Entropy of the four-colouring problem on the diamond lattice

The infinite diamond lattice has sites A and B in each cell (x,y,z). The bonds are A–B, A–B(−1,0,0), A–B(0,−1,0), A–B(0,0,−1) and their translates, where a bare letter means cell 0. Each site has one of the colours a, b, c, d, and δᵢⱼ is 1 for equal colours and 0 otherwise. The Boltzmann weight has a factor (1 − δᵢⱼ) for each bond. Z sums these weights on a box of N sites with free boundaries. Bound p = lim (ln Z)/N, the entropy per site.

Bounds are rounded outwards (lower ones down, upper ones up). Gaps and percentages come from the printed numbers, unless stated otherwise.

Give the states a, b, c, d independent probabilities (0, 0, 1/2, 1/2) on A; (1/2, 1/2, 0, 0) on B, which breaks no exclusion. No state has an entropy above p, so p ≥ 0.6931.

Order the sites by z, then y, then x, then letter, and write the weight as a product of one factor W per site, which depends on that site and on a few earlier ones, its shield. Summing over the last site turns its W into a number R(shield), and so on backwards, so each site multiplies Z by between min R and max R. Moving a positive factor from some sites in one W to their translates in another leaves p unchanged, and can make R more even. Each site is numbered 0, and its shield 1, 2, … is the first k of its list, but always includes those before the semicolon, with which it interacts.
A: B(−1,0,0), B(0,−1,0), B(0,0,−1); B(1,−1,0), B(0,1,−1), B(1,0,−1), B(1,1,−1), B(2,−1,0)
B: A; B(1,−1,0), B(0,1,−1), B(1,0,−1), B(−1,0,0), B(1,1,−1), B(2,−1,0), B(0,2,−1)
Shield states are listed up to permuting the colours. States that break an exclusion within the shield cannot occur, and are left out.

With nothing moved, only the sites that interact with site 0 matter.
A: W = (1 − δ₀₁)(1 − δ₀₂)(1 − δ₀₃), so R(aaa) = 3, R(aab) = R(aba) = R(abb) = 2, R(abc) = 1.
B: W = (1 − δ₀₁), and R = 3 always.
Hence 1 × 3 ≤ e^(2p) ≤ 3 × 3, and 0.549 ≤ p ≤ 1.099.

At k = 2, move factors from 1,2 of A to 0,2 of B.
A: W = (1 − δ₀₁)(1 − δ₀₂)(1 − δ₀₃) · (2/3)^δ₁₂, so R(aaa) = R(aba) = R(abb) = 3×2/3 = 2, R(aab) = 2×2/3 = 4/3, R(abc) = 1.
B: W = (1 − δ₀₁) · (3/2)^δ₀₂, so R(aa) = 3, R(ab) = 3/2 + 2 = 7/2.
Hence 1 × 3 ≤ e^(2p) ≤ 2 × 7/2, and 0.549 ≤ p ≤ 0.973.

Next, arbitrary moved factors are optimized for each side separately, the lower one by a local search, which tries breaking the symmetry only up to k = 7. The upper bound is then the Markov entropy decomposition, which replaces the entropy per site by that of a site given its shield. Gaps are relative to Δ ≈ 0.830, the midpoint of the best bounds.
k | shield states | p ≥ | p ≤ | gap/Δ | time
1 | 6 | 0.723 | 1.099 | 45% | 0.2 s
2 | 7 | 0.723 | 0.973 | 30% | 0.2 s
3 | 10 | 0.726 | 0.973 | 30% | 0.2 s
4 | 30 | 0.773 | 0.882 | 13% | 0.3 s
5 | 87 | 0.774 | 0.882 | 13% | 0.5 s
6 | 323 | 0.780 | 0.879 | 12% | 1 s
7 | 1,243 | 0.780 | 0.879 | 12% | 6 s
8 | 4,875 | 0.780 | 0.879 | 12% | 2 s

Adding B(1,−1,0) for A and B(1,0,−1) for B at k = 4 divides the gap by 2.3, while adding B(1,1,−1) for A and B(2,−1,0) for B at k = 7 doesn't change it to the digits shown. The Bethe approximation, 0.8109, is not excluded by the bounds. At k = 6, the upper bound is 1.099 with nothing moved, no better with one-site factors, 0.909 with pairs and 0.879 with triples, as with all factors. Leaving one site that doesn't interact with site 0 out of a k = 6 shield raises the unrounded upper bound by these shares of Δ: for A, B(1,−1,0) 0.037%, B(0,1,−1) 0.12%, B(1,0,−1) 0.16%; for B, B(1,−1,0) 9.7%, B(0,1,−1) 11%, B(1,0,−1) 11%, B(−1,0,0) 0.35%, B(1,1,−1) 0.35%.